A Lovász matrix for seven Pauli strings on two qubits

Each site has a spin ½ with Pauli matrices X, Y, Z, and a string is a product of these. Enclose the lowest eigenvalue E₀ of
  (a) H = 2X₁ − 2Z₁ − Y₁ + 2Z₂ − X₁X₂ + Z₁Z₂ + Y₁Y₂
  (b) H = −3X₁ − Z₁ − 4Y₁ + 4Z₂ − 3X₁X₂ + 3Z₁Z₂ − 3Y₁Y₂

Bounds are rounded outwards (lower ones down, upper ones up). Percentages come from the rounded numbers as printed.

(a) These terms anticommute:
  X₁ with Z₁, Y₁, Z₁Z₂, Y₁Y₂
  Z₁ with Y₁, X₁X₂, Y₁Y₂
  Y₁ with X₁X₂, Z₁Z₂
  Z₂ with X₁X₂, Y₁Y₂
On any set of mutually anticommuting strings P, Σ⟨P⟩² ≤ 1, because the operator Σ⟨P⟩P has the mean Σ⟨P⟩² and squares to that same number. These inequalities can be added with weights. The weighted sets
  1 × {X₁, Z₁, Y₁}
  3 × {Z₂, X₁X₂}
  2 × {X₁, Y₁, Z₁Z₂}
  3 × {X₁, Z₁, Y₁Y₂}
add up to 6⟨X₁⟩² + 4⟨Z₁⟩² + 3⟨Y₁⟩² + 3⟨Z₂⟩² + 3⟨X₁X₂⟩² + 2⟨Z₁Z₂⟩² + 3⟨Y₁Y₂⟩² ≤ 9. By Cauchy–Schwarz, with each squared coupling divided by its coefficient in that sum,
  ⟨H⟩² ≤ 9·(4/6 + 4/4 + 1/3 + 4/3 + 1/3 + 1/2 + 1/3) = 81/2,
so E₀ ≥ −9√2/2 ≥ −6.3640.

The strings X₁X₂, Z₂, Y₁Y₂, X₁, Y₁ form an odd cycle in which only neighbours anticommute, so such sets need not be optimal. Write H = Σ hₖPₖ, in the order of H's terms. For a real symmetric N ⪰ 0, the operator Σ NₖₗPₖPₗ is a sum of squares, and the entries of anticommuting pairs drop out of it. With Nₖₗ = −5hₖhₗ for commuting pairs, take N =
  [13, −10, −4, −20, 10, 7, 2]
  [−10, 27, 3, 20, −6, 10, −5]
  [−4, 3, 7, 10, 0, −6, 5]
  [−20, 20, 10, 35, −13, −10, 0]
  [10, −6, 0, −13, 10, 5, 5]
  [7, 10, −6, −10, 5, 19, −5]
  [2, −5, 5, 0, 5, −5, 8]
It is positive semidefinite, since
  xᵀNx = (1/7)(−4x₁ + 3x₂ + 7x₃ + 10x₄ − 6x₆ + 5x₇)² + (1/10)(10x₁ − 6x₂ − 13x₄ + 10x₅ + 5x₆ + 5x₇)² + (1/35)(5x₁ − 16x₂ − 9x₄ − 10x₆ − x₇)² + (1/150)(38x₂ + 15x₄ + 25x₆ − 9x₇)² + (1/39)(14x₂ + 13x₆ − 6x₇)² + (3/1300)(8x₂ − 9x₇)² + (1/4)x₇².
All cross terms cancel in 5H² + Σ NₖₗPₖPₗ = 5·16 + 119. So H² ≤ 199/5 and E₀ ≥ −6.3088.

For an upper bound, take these blocks side by side (unnormalized, with Z = 1 on ↑):
  6|↑⟩ + (−2 + i)|↓⟩ on site 1, with ⟨X₁⟩ = −24/41, ⟨Y₁⟩ = 12/41, ⟨Z₁⟩ = 31/41
  |↑⟩ − 7|↓⟩ on site 2, with ⟨X₂⟩ = −7/25, ⟨Y₂⟩ = 0, ⟨Z₂⟩ = −24/25
A term's mean is the product of its parts' means in the blocks. This gives ⟨H⟩ = 2·(−24/41) − 2·(31/41) − 12/41 + 2·(−24/25) − (−24/41)·(−7/25) + (31/41)·(−24/25) = −1186/205 ≤ −5.7853.

Hence −6.3088 ≤ E₀ ≤ −5.7853, a gap of 9.0% of the trial energy's depth below the spectrum's mean (at 0). Numerically (uncertified) E₀ ≈ −5.8104, so the lower bound has 95% of the slack.

(b) The weighted sets
  3 × {Z₁, Y₁, X₁X₂}
  2 × {Z₂, X₁X₂}
  6 × {X₁, Y₁, Z₁Z₂}
  5 × {Z₂, Y₁Y₂}
add up to 6⟨X₁⟩² + 3⟨Z₁⟩² + 9⟨Y₁⟩² + 7⟨Z₂⟩² + 5⟨X₁X₂⟩² + 6⟨Z₁Z₂⟩² + 5⟨Y₁Y₂⟩² ≤ 16. By Cauchy–Schwarz,
  ⟨H⟩² ≤ 16·(9/6 + 1/3 + 16/9 + 16/7 + 9/5 + 9/6 + 9/5) = 55424/315,
so E₀ ≥ −13.2646.

With Nₖₗ = −2hₖhₗ for commuting pairs, take N =
  [19, 2, 17, 24, −18, −19, −4]
  [2, 8, 5, 8, 4, 6, −1]
  [17, 5, 29, 32, −1, −21, −24]
  [24, 8, 32, 40, −10, −24, −20]
  [−18, 4, −1, −10, 37, 18, −18]
  [−19, 6, −21, −24, 18, 35, 18]
  [−4, −1, −24, −20, −18, 18, 38]
It is positive semidefinite, since
  xᵀNx = (1/8)(2x₁ + 8x₂ + 5x₃ + 8x₄ + 4x₅ + 6x₆ − x₇)² + (1/32)(22x₁ + 27x₃ + 32x₄ − 14x₅ − 30x₆ − 19x₇)² + (1/608)(2x₁ + 9x₃ + 30x₅ + 38x₆ + 15x₇)² + (1/304)(32x₁ − 27x₃ − 90x₅ + 88x₇)² + (1/12)(x₃ − 2x₅ + 3x₇)² + (1/240)(x₃ + 10x₅)² + (19/40)x₃².
All cross terms cancel in 2H² + Σ NₖₗPₖPₗ = 2·69 + 206. So H² ≤ 172 and E₀ ≥ −2√43 ≥ −13.1149.

For an upper bound, take the state:
  (1 − i)|↑↑⟩ + 7|↑↓⟩ + 3|↓↑⟩ + (2 + 2i)|↓↓⟩ on sites 1 and 2, with ⟨X₁⟩ = ⟨Y₁⟩ = ⟨Z₁⟩ = 1/2, ⟨Z₂⟩ = −23/34, ⟨X₁X₂⟩ = ⟨Y₁Y₂⟩ = 21/34, ⟨Z₁Z₂⟩ = −12/17
This gives ⟨H⟩ = −3·(1/2) − 1/2 − 4·(1/2) + 4·(−23/34) − 3·(21/34) + 3·(−12/17) − 3·(21/34) = −213/17 ≤ −12.5294.

Hence −13.1149 ≤ E₀ ≤ −12.5294, a gap of 4.7% of the trial energy's depth below the spectrum's mean (at 0). Numerically E₀ ≈ −12.6727, so the lower bound has 76% of the slack.